Casimir bounds for a Heisenberg magnet on an infinite decorated chain of five sites per cell

Site i has spin sᵢ and spin vector Sᵢ (ħ = 1). H is the sum of h over all shifts of the site numbers by multiples of 5. Enclose the ground-state energy per cell, e₀, for
  (a) h = 3S₁·S₂ + S₁·S₄ + 2S₁·S₆ + S₃·S₄ + S₃·S₅ + S₃·S₇ + S₄·S₅ + 2S₄·S₆ + 3S₅·S₆, with all spins 1/2
  (b) h = 2S₁·S₂ + S₁·S₄ + 2S₁·S₆ + S₃·S₄ + 3S₃·S₅ + S₃·S₇ + S₄·S₅ + 3S₄·S₆ + 2S₅·S₆, with spin 1/2 on sites 1 and 4; 5/2 on sites 2, 3 and 5

Bounds are rounded outwards (lower ones down, upper ones up). Percentages come from the rounded numbers as printed.

(a) Giving each term its own lowest eigenvalue, e₀ ≥ −45/4. Larger blocks can do better, and the addition of angular momenta solves some of them. Translates of a term count as the same term.

If the spins of two groups of sites add up to p ≥ q, the scalar product of their spin vectors is at least −q(p + 1). Allowing stars (a site with some of its neighbours), write h as the sum of the left sides in
  S₆·(S₅ + S₇) ≥ −(1/2)·2 = −1
  (1/2)S₆·(S₄ + S₅ + S₇) ≥ −(1/2)·(1/2)·(5/2) = −5/8
  S₆·(S₁ + S₄ + S₅ + S₇ + S₉ + S₁₁) ≥ −(1/2)·4 = −2
  (1/2)S₇·(S₃ + S₆) ≥ −(1/2)·(1/2)·2 = −1/2
  (1/2)S₃·(S₄ + S₅ + S₇) ≥ −5/8
  (1/2)S₄·(S₃ + S₅ + S₆) ≥ −5/8
  (1/2)S₅·(S₃ + S₄ + S₆) ≥ −5/8
The shared terms add up: 1 + 1/2 + 1 + 1/2 = 3 for S₅·S₆, S₁·S₂; 1/2 + 1 + 1/2 = 2 for S₄·S₆; 1·2 = 2 for S₁·S₆; 1/2 + 1/2 = 1 for S₃·S₇, S₃·S₄, S₃·S₅, S₄·S₅. So e₀ ≥ −6.

Over all pairs of a group with total spin S, Σ Sᵢ·Sⱼ = [S(S+1) − Σ sᵢ(sᵢ+1)]/2. Allowing fully connected groups, write h as the sum of the left sides in
  S₆·(S₅ + S₇) ≥ −1
  (1/2)S₆·(S₄ + S₅ + S₇) ≥ −5/8
  S₆·(S₁ + S₄ + S₅ + S₇ + S₉ + S₁₁) ≥ −2
  (1/2)S₇·(S₃ + S₆) ≥ −1/2
  (1/2)S₃·(S₄ + S₅ + S₇) ≥ −5/8
  (1/2)[S₃·S₄ + S₃·S₅ + S₄·S₅] ≥ (1/2)(3/4 − 3·(3/4))/2 = −3/8
  (1/2)[S₄·S₅ + S₄·S₆ + S₅·S₆] ≥ −3/8
Here 1 + 1/2 + 1 + 1/2 = 3 for S₅·S₆, S₁·S₂; 1/2 + 1 + 1/2 = 2 for S₄·S₆; 1·2 = 2 for S₁·S₆; 1/2 + 1/2 = 1 for S₃·S₇, S₃·S₄, S₃·S₅, S₄·S₅. So e₀ ≥ −11/2 = −5.5. Allowing bipartite blocks (two groups with every bond between them) gains nothing.

For an upper bound, take the state, repeated every ten sites, with
  S₄ + S₅ + S₇ (spin 3/2) and S₃ + S₆ (spin 1) coupled to spin 1/2 down, with scalar product −5/2 and ⟨S₃ᶻ⟩ = ⟨S₆ᶻ⟩ = 1/6, ⟨S₄ᶻ⟩ = ⟨S₅ᶻ⟩ = ⟨S₇ᶻ⟩ = −5/18
  S₈ + S₁₁ (spin 1) and S₉ + S₁₀ + S₁₂ (spin 3/2) coupled to spin 1/2 up, with scalar product −5/2 and ⟨S₈ᶻ⟩ = ⟨S₁₁ᶻ⟩ = −1/6, ⟨S₉ᶻ⟩ = ⟨S₁₀ᶻ⟩ = ⟨S₁₂ᶻ⟩ = 5/18
In a group of sites at its largest spin p, Sᵢ acts as sᵢ/p times the group's spin, and an inner bond gives sᵢsⱼ. The moments follow from a rule: if spins p and q are coupled to total spin S with Sᶻ = S, the first has the mean z component [S(S+1) + p(p+1) − q(q+1)]/(2S + 2). A bond between separate factors of the state gives ⟨Sᵢᶻ⟩⟨Sⱼᶻ⟩. Two cells give e₀ ≤ [3·(−5/12) + (−1/6)·(−5/18) + 2·(−1/6)·(1/6) − 5/12 − 5/12 − 5/12 + 1/4 + 2·(−5/12) + 3·(−5/12) + 3·(−5/12) + (1/6)·(5/18) + 2·(1/6)·(−1/6) − 5/12 − 5/12 − 5/12 + 1/4 + 2·(−5/12) + 3·(−5/12)]/2 = −469/108 ≤ −4.3425.

Hence −5.5 ≤ e₀ ≤ −4.3425, a gap of 27% of the trial energy's depth below the spectrum's mean (at 0).

(b) Term by term, e₀ ≥ −50.

Allowing stars, write h as the sum of the left sides in
  S₆·S₄ ≥ −(1/2)·(3/2) = −3/4
  S₃·S₅ ≥ −(5/2)·(7/2) = −35/4
  S₆·(S₄ + S₇) ≥ −2
  S₆·(S₁ + S₄ + S₅ + S₇ + S₉ + S₁₁) ≥ −(1/2)·8 = −4
  S₃·(S₄ + S₅ + S₇) ≥ −(5/2)·(13/2) = −65/4
  S₅·(S₃ + S₄ + S₆) ≥ −(5/2)·(9/2) = −45/4
Here 1 + 1 + 1 = 3 for S₄·S₆, S₃·S₅; 1 + 1 = 2 for S₁·S₂, S₅·S₆; 1·2 = 2 for S₁·S₆. So e₀ ≥ −43.

Allowing fully connected groups, write h as the sum of the left sides in
  S₃·S₅ ≥ −35/4
  (3/2)S₆·(S₄ + S₅ + S₇) ≥ −(3/2)·(1/2)·(13/2) = −39/8
  (1/2)S₆·(S₁ + S₄ + S₅ + S₇ + S₁₁) ≥ −(1/2)·(1/2)·(15/2) = −15/8
  S₃·(S₅ + S₇) ≥ −(5/2)·6 = −15
  S₁·S₄ + S₁·S₆ + S₄·S₆ ≥ (3/4 − 3·(3/4))/2 = −3/4
  S₃·S₄ + S₃·S₅ + S₄·S₅ ≥ (3/4 − 2·(35/4) − 3/4)/2 = −35/4
Here 1 + 1 + 1 = 3 for S₃·S₅; 3/2 + 1/2 + 1 = 3 for S₄·S₆; 3/2 + 1/2 = 2 for S₅·S₆, S₁·S₂; (1/2)·2 + 1 = 2 for S₁·S₆. So e₀ ≥ −40. Allowing bipartite blocks gains nothing.

For an upper bound, take the state, repeated every ten sites, with
  S₄ + S₅ + S₇ (spin 11/2) and S₃ + S₆ (spin 3) coupled to spin 5/2 down, with scalar product −39/2 and ⟨S₃ᶻ⟩ = 25/14, ⟨S₄ᶻ⟩ = −65/154, ⟨S₅ᶻ⟩ = ⟨S₇ᶻ⟩ = −325/154, ⟨S₆ᶻ⟩ = 5/14
  S₉ + S₁₀ + S₁₂ (spin 11/2) and S₈ + S₁₁ (spin 3) coupled to spin 5/2 up, with scalar product −39/2 and ⟨S₈ᶻ⟩ = −25/14, ⟨S₉ᶻ⟩ = 65/154, ⟨S₁₀ᶻ⟩ = ⟨S₁₂ᶻ⟩ = 325/154, ⟨S₁₁ᶻ⟩ = −5/14
Two cells give e₀ ≤ [2·(−65/44) + (−5/14)·(−65/154) + 2·(−5/14)·(5/14) − 65/44 + 3·(−325/44) − 325/44 + 5/4 + 3·(−13/44) + 2·(−65/44) + 2·(−65/44) + (5/14)·(65/154) + 2·(5/14)·(−5/14) − 65/44 + 3·(−325/44) − 325/44 + 5/4 + 3·(−13/44) + 2·(−65/44)]/2 ≤ −36.6725.

Hence −40 ≤ e₀ ≤ −36.6725, a gap of 9.1% of the trial energy's depth below the spectrum's mean (at 0).